A wire network of four cells at flux 1/6 per square

· 1 1 1 1
2 2 3 4 ·
2 2 3 · ·

Equal digits mark the unit squares of one cell, and thin wires follow the cells' outlines. With f = 1/6 flux quanta per square, bound the lowest eigenvalue λ of (−i d/ds − a)², where a is the vector potential along a wire and junctions are Kirchhoff. In a superconductor, λ sets the Little–Parks shift of Tc.

Bounds are rounded outwards (lower ones down, upper ones up). Percentages come from the printed bounds.

From the picture's lower left corner, the junctions are at A(1, 2), B(2, 2), C(3, 2), D(4, 2), E(3, 1), F(2, 0). A ring of length P whose flux is δ from an integer costs at least (2πδ/P)². Share out each wire's kinetic energy among rings:

cells enclosed | wires | P | flux | level | share | share×level ≥
1 | AB AD BC CD | 10 | 2/3 | π²/225 | 1/2 | 0.0219
2 | AB AF BF | 8 | 2/3 | π²/144 | 1/3 | 0.0228
3 | BC BF CE EF | 6 | 1/3 | π²/81 | 1/6 | 0.0203
4 | CD CE DE | 4 | 1/6 | π²/144 | 1/4 | 0.0171
3, 4 | BC BF CD DE EF | 8 | 1/2 | π²/64 | 1/12 | 0.0128
1, 2, 3 | AD AF CD CE EF | 16 | 5/3 | π²/576 | 1/6 | 0.0028
1, 2, 4 | AD AF BC BF CE DE | 18 | 3/2 | π²/324 | 1/4 | 0.0076
1, 3, 4 | AB AD BF DE EF | 14 | 7/6 | π²/1764 | 1/12 | 0.0004

No wire's shares may exceed 1 in all, and each wire collects share×level from every ring through it. The phase θ is for later.

wire | cells beside it | ℓ | θ = 2πf∫x dy | share used | cost per probability
AB | 1, 2 | 1 | 0 | 11/12 | 0.0219 + 0.0228 + 0.0004 = 0.0451
AD | 1 | 7 | −4π/3 | 1 | 0.0219 + 0.0028 + 0.0076 + 0.0004 = 0.0327
AF | 2 | 5 | 0 | 3/4 | 0.0228 + 0.0028 + 0.0076 = 0.0332
BC | 1, 3 | 1 | 0 | 1 | 0.0219 + 0.0203 + 0.0128 + 0.0076 = 0.0626
BF | 2, 3 | 2 | −4π/3 | 11/12 | 0.0228 + 0.0203 + 0.0128 + 0.0076 + 0.0004 = 0.0639
CD | 1, 4 | 1 | 0 | 1 | 0.0219 + 0.0171 + 0.0128 + 0.0028 = 0.0546
CE | 3, 4 | 1 | −π | 5/6 | 0.0203 + 0.0171 + 0.0028 + 0.0076 = 0.0478
DE | 4 | 2 | −4π/3 | 2/3 | 0.0171 + 0.0128 + 0.0076 + 0.0004 = 0.0379
EF | 3 | 2 | −π | 1/2 | 0.0203 + 0.0128 + 0.0028 + 0.0004 = 0.0363

The cheapest wire bounds the whole, so λ ≥ 0.0327, set by AD. From above, London's trial state has constant modulus. If its phase winds (1, 1, 0, 0) times around the cells, its loop currents 2πj obey Kirchhoff's equations, with lengths as resistances and winding − flux as the source:

10j₁ − j₂ − j₃ − j₄ = 1 − 2/3
−j₁ + 8j₂ − 2j₃ = 1 − 2/3
−j₁ − 2j₂ + 6j₃ − j₄ = −1/3
−j₁ − j₃ + 4j₄ = −1/6

Thus j ≈ (0.0272, 0.0331, −0.0478, −0.0468), and Σj×(right side) ≈ 0.04383. Times 4π², over the total length 22, this gives λ ≤ 0.07866. The windings (0, 1, 0, 0) give the next-lowest value, 0.1763.

Solving on each wire gives an exact count. The levels below k² number Σ⌊kℓ/π⌋ plus the negative pivots of the Hermitian matrix with diagonal Σ cot kℓ and off-diagonals −Σexp(iθ)/sin kℓ.

Here every kℓ is below π, so only the pivots count.

k | pivots, A to F | count
0.2593 | 3.80, 5.29, 8.43, 3.27, 2.05, 0.00015 | 0
0.2594 | 3.80, 5.29, 8.43, 3.26, 2.05, −0.0085 | 1

The count gives 0.067236 ≤ λ ≤ 0.067289. The rings reach 49% of that upper bound, and London's exceeds it by 17%.

The three methods at this and other fields:

flux f | rings' bound, best shares | λ | London's bound | windings
1/20 | 0.0225 | 0.0339 to 0.0340 | 0.0349 | (0, 0, 0, 0)
1/10 | 0.0362 | 0.0854 to 0.0855 | 0.113 | (1, 0, 0, 0)
1/6 | 0.0345 | 0.067236 to 0.067289 | 0.0787 | (1, 1, 0, 0)
1/5 | 0.0279 | 0.0589 to 0.0590 | 0.0824 | (1, 1, 0, 0)
3/10 | 0.0235 | 0.0623 to 0.0624 | 0.0848 | (1, 1, 1, 0)
2/5 | 0.0403 | 0.102 to 0.103 | 0.154 | (2, 2, 1, 0)
1/2 | 0.0292 | 0.0468 to 0.0469 | 0.123 | (2, 2, 1, 0)